Casimir bounds for Cr₁₆ as an open chain of 16

All 16 sites are Cr³⁺ (s = 3/2). H = Σ J Sᵢ·Sⱼ over 15 bonds (model values, cm⁻¹):
J = 4 on 1–2, 2–3, 3–4, 4–5, 5–6, 6–7, 7–8, 8–9, 9–10, 10–11, 11–12, 12–13, 13–14, 14–15, 15–16
Bound E₀, the lowest of its 4.3×10⁹ energies, by splitting H into solvable pieces.

Bounds are rounded outwards (lower ones down, upper ones up). Gaps, the slack and its shares come from the printed numbers.

If H is a sum of pieces, E₀ is at least the sum of their lowest eigenvalues. S(A) sums the spins on the sites A, so S(A)² = Σ s(s+1) + 2Σ Sᵢ·Sⱼ. Two such spins of sizes a and b, coupled to c (written a ⊗ b → c), have S(A)·S(B) = [c(c+1) − a(a+1) − b(b+1)]/2. Images are under (1 16)(2 15)(3 14)(4 13)(5 12)(6 11)(7 10)(8 9).

Minimizing each bond, E₀ ≥ −15×4×(3/2)×(3/2 + 1) = −225. That would need S₂·S(1,3) = −2×3.75 = −7.5, below its minimum −6.

A star is a site with some of its neighbours. A linear program shares the couplings among stars:
  4 S₂·S(1,3) ≥ −4×(3/2)×(3 + 1) = −24; likewise S₁₅·S(14,16)
  4 S₄·S(3,5) ≥ −4×(3/2)×(3 + 1) = −24; likewise S₁₃·S(12,14)
  4 S₆·S(5,7) ≥ −4×(3/2)×(3 + 1) = −24; likewise S₁₁·S(10,12)
  2 S₈·S(7,9) ≥ −2×(3/2)×(3 + 1) = −12; likewise S₉·S(8,10)
  2 S₇·S₈ ≥ −2×(3/2)×(3/2 + 1) = −7.5; likewise S₉·S₁₀
Pairs in several pieces get their full J: 2×2 = 4 on 7–8, 8–9 (and pairs equivalent by symmetry). So E₀ ≥ −2×24 − 2×24 − 2×24 − 2×12 − 2×7.5 = −183.

Any state's mean energy bounds E₀ from above. A collinear state with 2, 4, 6, 8, 10, 12, 14, 16 down satisfies every bond and gives −15×9 = −135. In a coupled state Sᵢ acts as gᵢS(A) (projection theorem), with g = 1 at first. Joining A to B adds the energy K times the product S(A)·S(B), where K = Σ J gᵢgⱼ over the bonds between them:
  Align S(1,3) to 3: g = 1/2.
  Align S(14,16) to 3: g = 1/2.
  S(14,16) with S₁₅, 3 ⊗ 3/2 → 3/2: product (3.75 − 12 − 3.75)/2 = −6, K = 2×4×(1/2) = 4, energy −24; g scales by (12 − 6)/3.75 = 8/5 and −3/5.
  S(1,3) with S₂, 3 ⊗ 3/2 → 3/2: product (3.75 − 12 − 3.75)/2 = −6, K = 2×4×(1/2) = 4, energy −24; g scales by (12 − 6)/3.75 = 8/5 and −3/5.
  S(1,2,3) with S₅, 3/2 ⊗ 3/2 → 3: product (12 − 3.75 − 3.75)/2 = 2.25, K = 0, energy 0; g scales by 1/2 and 1/2.
  S(1,2,3,5) with S₄, 3 ⊗ 3/2 → 3/2: product (3.75 − 12 − 3.75)/2 = −6, K = 4×(2/5) + 4×(1/2) = 3.6, energy −21.6; g scales by (12 − 6)/3.75 = 8/5 and −3/5.
  S(1…5) with S₇, 3/2 ⊗ 3/2 → 3: product (12 − 3.75 − 3.75)/2 = 2.25, K = 0, energy 0; g scales by 1/2 and 1/2.
  S₁₂ with S(14,15,16), 3/2 ⊗ 3/2 → 3: product (12 − 3.75 − 3.75)/2 = 2.25, K = 0, energy 0; g scales by 1/2 and 1/2.
  S(12,14,15,16) with S₁₃, 3 ⊗ 3/2 → 3/2: product (3.75 − 12 − 3.75)/2 = −6, K = 4×(1/2) + 4×(2/5) = 3.6, energy −21.6; g scales by (12 − 6)/3.75 = 8/5 and −3/5.
  S(1…5,7) with S₆, 3 ⊗ 3/2 → 3/2: product (3.75 − 12 − 3.75)/2 = −6, K = 4×(2/5) + 4×(1/2) = 3.6, energy −21.6; g scales by (12 − 6)/3.75 = 8/5 and −3/5.
  S(1…7) with S₉, 3/2 ⊗ 3/2 → 3: product (12 − 3.75 − 3.75)/2 = 2.25, K = 0, energy 0; g scales by 1/2 and 1/2.
  S₁₀ with S(12…16), 3/2 ⊗ 3/2 → 3: product (12 − 3.75 − 3.75)/2 = 2.25, K = 0, energy 0; g scales by 1/2 and 1/2.
  S(1…7,9) with S₈, 3 ⊗ 3/2 → 3/2: product (3.75 − 12 − 3.75)/2 = −6, K = 4×(2/5) + 4×(1/2) = 3.6, energy −21.6; g scales by (12 − 6)/3.75 = 8/5 and −3/5.
  S(1…9) with S₁₁, 3/2 ⊗ 3/2 → 3: product (12 − 3.75 − 3.75)/2 = 2.25, K = 0, energy 0; g scales by 1/2 and 1/2.
  S(1…9,11) with S(10,12…16), 3 ⊗ 3 → 0: product (0 − 12 − 12)/2 = −12, K = 2×4×(2/5)×(1/2) + 4×(1/2)×(1/2) = 2.6, energy −31.2.
So E₀ ≤ −2×24 − 4×21.6 − 31.2 = −165.6, with S = 0.

method | certified E₀ | relative gap to −171.75
15 bonds | ≥ −225.00 | 31%
+ 14 stars | ≥ −183.00 | 6.6%
+ mixtures of S(A)², S(B)², S(A)·S(B) on pairs, ≤ 6 connected sites, stars or bicliques (0.1 s) | ≥ −183.00 | 6.6%
SDP, ⟨O†O⟩ ≥ 0 for O linear in the spins (64 moments, <0.1 s) | ≥ −225.01 | 31%
collinear | ≤ −135.00 | 21%
coupled | ≤ −165.60 | 3.6%
matrix-product state (80 multiplets kept, S = 0, 1 s) | ≤ −171.75 | 0

Uncertified ⟨Sᵢ·Sⱼ⟩, averaged over images, in the matrix-product state (coupled state in brackets): −3.18 (−3.00) on 1–2, −2.69 (−3.00) on 2–3, −2.90 (−2.40) on 3–4, −2.78 (−3.00) on 4–5, −2.87 (−2.40) on 5–6, −2.80 (−3.00) on 6–7, −2.86 (−2.40) on 7–8, −2.80 (−3.00) on 8–9. The last split's slack, −171.75 + 183 = 11.25, divides among its pieces by how far their means in that state (from unrounded correlations) exceed their minima:
piece | mean | minimum | share with images
2 S₇·S₈ | −5.72 | −7.5 | 32%
4 S₆·S(5,7) | −22.66 | −24 | 24%
4 S₄·S(3,5) | −22.72 | −24 | 23%
2 S₈·S(7,9) | −11.32 | −12 | 12%
4 S₂·S(1,3) | −23.46 | −24 | 10%
Rounding makes the shares total 101%.